Quenched free energy of a disordered Ising chain in a field

Ising spins ± sit on an infinite chain. A step adds a spin, with weight x if it equals the last one, times u if it is + or v if it is −. Steps are independently of type A with x = 2 or B with x = 4, with probabilities 3/4 and 1/4, and u = 1 and v = 2 throughout. Bound γ = lim ⟨ln Z⟩/N = −βf per step.

Bounds are rounded outwards (lower ones down, upper ones up), as are the least and greatest ratios below. Gaps come from the printed numbers.

The state is the last spin, + or −. From the old state (row) to the new (column), the transfer matrices are A = [2 2; 1 4] and B = [4 2; 1 8].

By Jensen, averaging Z itself bounds γ from above: (3/4)A + (1/4)B = [5 4; 2 10]/2 has the characteristic polynomial 2λ² − 15λ + 21 and top eigenvalue (15 + √57)/4 ≈ 5.6375, so γ ≤ 1.7295. Multiplying each type's matrix by some c > 0 only adds ⟨ln c⟩ to γ, but can improve this annealed bound (Morita). Annealing shifts the types' frequencies to 0.628 and 0.372, and c = (7, 4) counters that. It gives [58 50; 25 116]/4, with eigenvalue (87 + √2091)/4 ≈ 33.1819, and subtracting (3/4) ln 7 + (1/4) ln 4 leaves γ ≤ 1.6960. Such weights on runs of 2, 3 and 4 steps give 1.6959847, 1.6959845 and 1.6959845. From below, ln Z is convex in the entries' logarithms, so each entry may be replaced by its geometric mean: [2.378 2; 1 4.757] has eigenvalue 5.4154, and γ ≥ 1.6892.

End the product of matrices with the column e = (3, 4), which doesn't change γ. A step M after the k steps W multiplies Z by a weighted mean of the ratios of WMe's components to We's, whatever came earlier. So the mean logarithms of the least and greatest ratio bound γ.
k = 0: Ae = (14, 19): 14/3 to 19/4; Be = (20, 35): 20/3 to 35/4. So (3/4) ln(14/3) + (1/4) ln(20/3) ≤ γ ≤ (3/4) ln(19/4) + (1/4) ln(35/4), or 1.629 ≤ γ ≤ 1.711.
k = 1: AAe = (66, 90): 33/7 to 90/19; ABe = (110, 160): 55/7 to 160/19; BAe = (94, 166): 47/10 to 166/35; BBe = (150, 300): 15/2 to 60/7. So (9/16) ln(33/7) + (3/16) ln(55/7) + (3/16) ln(47/10) + (1/16) ln(15/2) ≤ γ ≤ (9/16) ln(90/19) + (3/16) ln(160/19) + (3/16) ln(166/35) + (1/16) ln(60/7), or 1.674 ≤ γ ≤ 1.701.
k = 2: AAAe = (312, 426): 52/11 to 71/15; AABe = (540, 750): 90/11 to 25/3; ABAe = (520, 758): 52/11 to 379/80; ABBe = (900, 1350): 90/11 to 135/16; BAAe = (444, 786): 222/47 to 393/83; BABe = (760, 1390): 380/47 to 695/83; BBAe = (708, 1422): 118/25 to 237/50; BBBe = (1200, 2550): 8 to 17/2. So 1.6893 ≤ γ ≤ 1.6974.
k = 3: AAAAe = (1476, 2016): 123/26 to 336/71; AAABe = (2580, 3540): 215/26 to 590/71; AABAe = (2556, 3552): 71/15 to 592/125; AABBe = (4500, 6300): 25/3 to 42/5; ABAAe = (2460, 3588): 123/26 to 4.734; ABABe = (4300, 6320): 215/26 to 8.338; ABBAe = (4260, 6396): 71/15 to 4.738; ABBBe = (7500, 11400): 25/3 to 76/9; BAAAe = (2100, 3720): 175/37 to 620/131; BAABe = (3660, 6540): 305/37 to 8.321; BABAe = (3596, 6584): 899/190 to 4.737; BABBe = (6300, 11700): 315/38 to 8.418; BBAAe = (3348, 6732): 279/59 to 374/79; BBABe = (5820, 11880): 485/59 to 660/79; BBBAe = (5676, 12084): 473/100 to 4.739; BBBBe = (9900, 21600): 33/4 to 144/17. The unrounded ratios give 1.6939 ≤ γ ≤ 1.6965.

Gaps are relative to the plain annealed bound's excess over the last row's midpoint, 0.0335.
k | sequences | γ ≥ | γ ≤ | gap | time
3 | 16 | 1.6939 | 1.6965 | 7.8% | <0.01 s
4 | 32 | 1.69535 | 1.69612 | 2.3% | <0.01 s
5 | 64 | 1.69579 | 1.69603 | 0.72% | <0.01 s
6 | 128 | 1.695924 | 1.695998 | 0.22% | <0.01 s
7 | 256 | 1.695965 | 1.695989 | 0.072% | <0.01 s
8 | 512 | 1.6959787 | 1.6959857 | 0.021% | <0.01 s
10 | 2,048 | 1.69598387 | 1.69598454 | 0.0020% | 0.01 s

The periodic chain AABA = [180 504; 240 708] grows at 1.6952 per step, below γ. Long pure stretches, with eigenvalues 3 + √3 and 6 + √6, give 1.6993, above γ.